Is there a gap in a qutrit chain with the moves 01 ↔ 11 and 21 ↔ 22?

Each site of an infinite chain has the states |0⟩, |1⟩, |2⟩, and H = Σhᵢ, where hᵢ acts on 2 consecutive sites as P₁ + P₂ + P₃, with orthogonal projectors on
P₁: 2|01⟩ − 3|11⟩
P₂: |21⟩ − |22⟩
P₃: |02⟩
Bound Δ, the infimum of the positive spectrum over all finite defects and domain walls between zero-energy states.

All bounds are rounded outwards (lower ones down, upper ones up).

Up to period 3, the repeating pattern on which no term acts is 0.

Upper bounds. H maps a finite defect in such patterns only to other shapes and positions of it, and any positive level among these is at least Δ. A search of hundreds of defects for low levels gave these examples:
- …000 202021 000… and …000 202022 000… form a closed class, which stays in place. On it 2H = [[7,−1], [−1,7]]. Here the lowest level is 3.
- …000 2021 000… and …000 2022 000… form a closed class, which stays in place. On it 2H = [[5,−1], [−1,5]]. Here the lowest level is 2.
- …000 2 000… cannot move. On it H = 1.
- …000 1 000… reaches more than 1000 shapes. Keeping 3, 10, 40, 200, 1000 of them, always adding the narrowest neighbour (widths up to 3, 5, 7, 9, 11), and minimizing ⟨H²⟩/⟨H⟩, which ignores zero modes, gives Δ ≤ 0.183, 0.0666, 0.0305, 0.0174, 0.0123.

On 3 sites, h₁+h₂ splits the strings on which it acts into connected classes:
001 011 101 111: [[4,−6,0,0], [−6,13,0,−6], [0,0,4,−6], [0,−6,−6,18]]/13, characteristic polynomial x(x − 1)(13x² − 26x + 4), eigenvalues 0, (13 − 3√13)/13, 1, (13 + 3√13)/13
002 (and 3 more with this spectrum): 1
010 110 (and 3 more with this spectrum): [[4,−6], [−6,9]]/13, eigenvalues 0, 1
021 022: [[3,−1], [−1,3]]/2, eigenvalues 1, 2
201 211 212 221 222: [[8,−12,0,0,0], [−12,31,0,−13,0], [0,0,13,0,−13], [0,−13,0,26,−13], [0,0,−13,−13,26]]/26, characteristic polynomial x(104x⁴ − 416x³ + 536x² − 240x + 25), eigenvalues 0, 0.147, 0.655, 1.34, 1.85

Lower bounds. Let εₘ be the least nonzero level of m consecutive terms with open ends. Terms more than 1 apart commute, so their products are ≥ 0, and ‖h‖ ≤ 1. Squaring the block and adding its translates, as Knabe did, then gives Δ ≥ (mεₘ − 1)/(m − 1), which no length below makes positive. A semidefinite program also looks for a γ for which H² − γH splits into positive m-term pieces and positive distant products, so Δ ≥ γ.
m | largest matrix | εₘ ≥ | in the class of | unknowns in the program | γ | seconds
2 | 5 | 0.1472 | 201 | 3 | fails (≈ −0.67) | 0.02
3 | 13 | 0.0320 | 2001 | 27 | fails (≈ −0.13) | 0.04
4 | 34 | 0.0107 | 20001 | 190 | fails (≈ −0.054) | 0.09
5 | 89 | 0.00468 | 200001 | 1269 | fails (≈ −0.029) | 0.9
6 | 233 | 0.00251 | 2000001 | 8460 | fails (≈ −0.015) | 103

So Δ ≤ 0.0123, and none of these lower bounds is positive.